Temple's inequality by Wick ordering in two dimensions

(a) A particle in two dimensions has H = −∇² + V with V = 2x⁴ − x³y/4 + y⁴ + xy²/5 + 4x² + y² (ħ²/2m = 1). E₀ is its lowest energy. Enclose E₀ from the mean and variance of H in a Gaussian.
(b) As in (a), with V = 2x⁴ − x³y/4 + y⁴ + 2xy² + 4x² + y².

Bounds are rounded outwards (lower ones down, upper ones up), and energy variances are rounded up. Gaps and percentages come from the rounded numbers as printed.

(a) The ground state is unchanged by every reversal of coordinates that keeps V; let E₁ be the next such level. With V₀ = 4x² + 25y²/9,
  V − V₀ = 2(x² − xy/16 − y²/8 − 1/8)² + (31/32)(−xy/62 + y² + 16x/155 − 265/279)² + (61/124)(xy + x/305 − 34/549)² + (2987/6100)(x + 20/103)² − 286/309
V₀'s first such excited state is the one that grows as y times its Gaussian, at 2 + 5/3 + 10/3 = 7, so E₁ ≥ 7 − 286/309 > 6 = ρ. If E₁ ≥ ρ, then (H − E₀)(H − ρ) ≥ 0, so a state of mean energy η < ρ and variance σ² gives Temple's bounds η − σ²/(ρ − η) ≤ E₀ ≤ η.

If a Gaussian φ² gives x the variance α, the Wick powers :x²: = x² − α, :x³: = x³ − 3αx and :x⁴: = x⁴ − 6αx² + 3α² are orthogonal, with ⟨(:xⁿ:)²⟩ = n!αⁿ. Mixed powers are their products. In them, the constant term of Hφ/φ is η and the rest gives σ².

Take φ = e^(−3x²/2 − y²), with variances (1/6, 1/4). Then
  Hφ/φ = 2x⁴ − x³y/4 + y⁴ + xy²/5 − 5x² − 3y² + 5
    = 2:x⁴: − (1/4):x³y: + :y⁴: + (1/5):xy²: − 3:x²: − (1/8):xy: − (3/2):y²: + (1/20):x: + 181/48
  σ² = 2²(1/54) + (1/4)²(1/144) + (3/32) + (1/5)²(1/48) + 3²(1/18) + (1/8)²(1/24) + (3/2)²(1/8) + (1/20)²(1/6) ≤ 0.952
with 53% of that from :x²:. So η = 181/48 and E₀ ≥ 181/48 − 0.952/(6 − 181/48) > 3.343.

Take φ = e^(−5x²/4 − 5y²/6), with variances (1/5, 3/10). Then
  Hφ/φ = 2x⁴ − x³y/4 + y⁴ + xy²/5 − 9x²/4 − 16y²/9 + 25/6
    = 2:x⁴: − (1/4):x³y: + :y⁴: + (1/5):xy²: + (3/20):x²: − (3/20):xy: + (1/45):y²: + (3/50):x: + 277/75
  σ² = 2²(24/625) + (1/4)²(9/625) + (243/1250) + (1/5)²(9/250) + (3/20)²(2/25) + (3/20)²(3/50) + (1/45)²(9/50) + (3/50)²(1/5) ≤ 0.355
with 55% of that from :y⁴:. So η = 277/75 and E₀ ≥ 277/75 − 0.355/(6 − 277/75) > 3.539.

So 3.539 ≤ E₀ ≤ 3.694, a gap of 4.2% of the zero-point energy. Numerically (uncertified) E₀ ≈ 3.6757. On the same scale the lower bounds 3.343 and 3.539 miss it by 9.1% and 3.7%, and the upper bounds 3.771 and 3.694 by 2.6% and 0.50%.

(b) With V₀ = 9x²/4 + 9y²/4,
  V − V₀ = 2(x² − xy/16 − y²/4 + 5/48)² + (7/8)(−xy/28 + y² + 4x/7 − 71/84)² + (111/112)(xy + 2x/111 + 56y/111 − 1/74)² + (155/148)(x − 4y/465 + 751/1860)² + (113/1395)(y + 29/226)² − 833/1017
V₀'s first such excited state is the one that grows as x times its Gaussian, at 3/2 + 3/2 + 3 = 6, so E₁ ≥ 6 − 833/1017 > 51/10 = ρ.

Take φ = e^(−3x²/2 − y²), with variances (1/6, 1/4). Then
  Hφ/φ = 2x⁴ − x³y/4 + y⁴ + 2xy² − 5x² − 3y² + 5
    = 2:x⁴: − (1/4):x³y: + :y⁴: + 2:xy²: − 3:x²: − (1/8):xy: − (3/2):y²: + (1/2):x: + 181/48
  σ² = 2²(1/54) + (1/4)²(1/144) + (3/32) + 2²(1/48) + 3²(1/18) + (1/8)²(1/24) + (3/2)²(1/8) + (1/2)²(1/6) ≤ 1.08
with 46% of that from :x²:. So η = 181/48 and E₀ ≥ 181/48 − 1.08/(51/10 − 181/48) > 2.958.

Take φ = e^(−5x²/4 − 7y²/8), with variances (1/5, 2/7). Then
  Hφ/φ = 2x⁴ − x³y/4 + y⁴ + 2xy² − 9x²/4 − 33y²/16 + 17/4
    = 2:x⁴: − (1/4):x³y: + :y⁴: + 2:xy²: + (3/20):x²: − (3/20):xy: − (39/112):y²: + (4/7):x: + 36217/9800
  σ² = 2²(24/625) + (1/4)²(12/875) + (384/2401) + 2²(8/245) + (3/20)²(2/25) + (3/20)²(2/35) + (39/112)²(8/49) + (4/7)²(1/5) ≤ 0.534
with 30% of that from :y⁴:. So η = 36217/9800 and E₀ ≥ 36217/9800 − 0.534/(51/10 − 36217/9800) > 3.315.

So 3.315 ≤ E₀ ≤ 3.696, a gap of 10% of the zero-point energy. Numerically (uncertified) E₀ ≈ 3.6494. On the same scale the lower bounds 2.958 and 3.315 miss it by 19% and 9.2%, and the upper bounds 3.771 and 3.696 by 3.3% and 1.3%.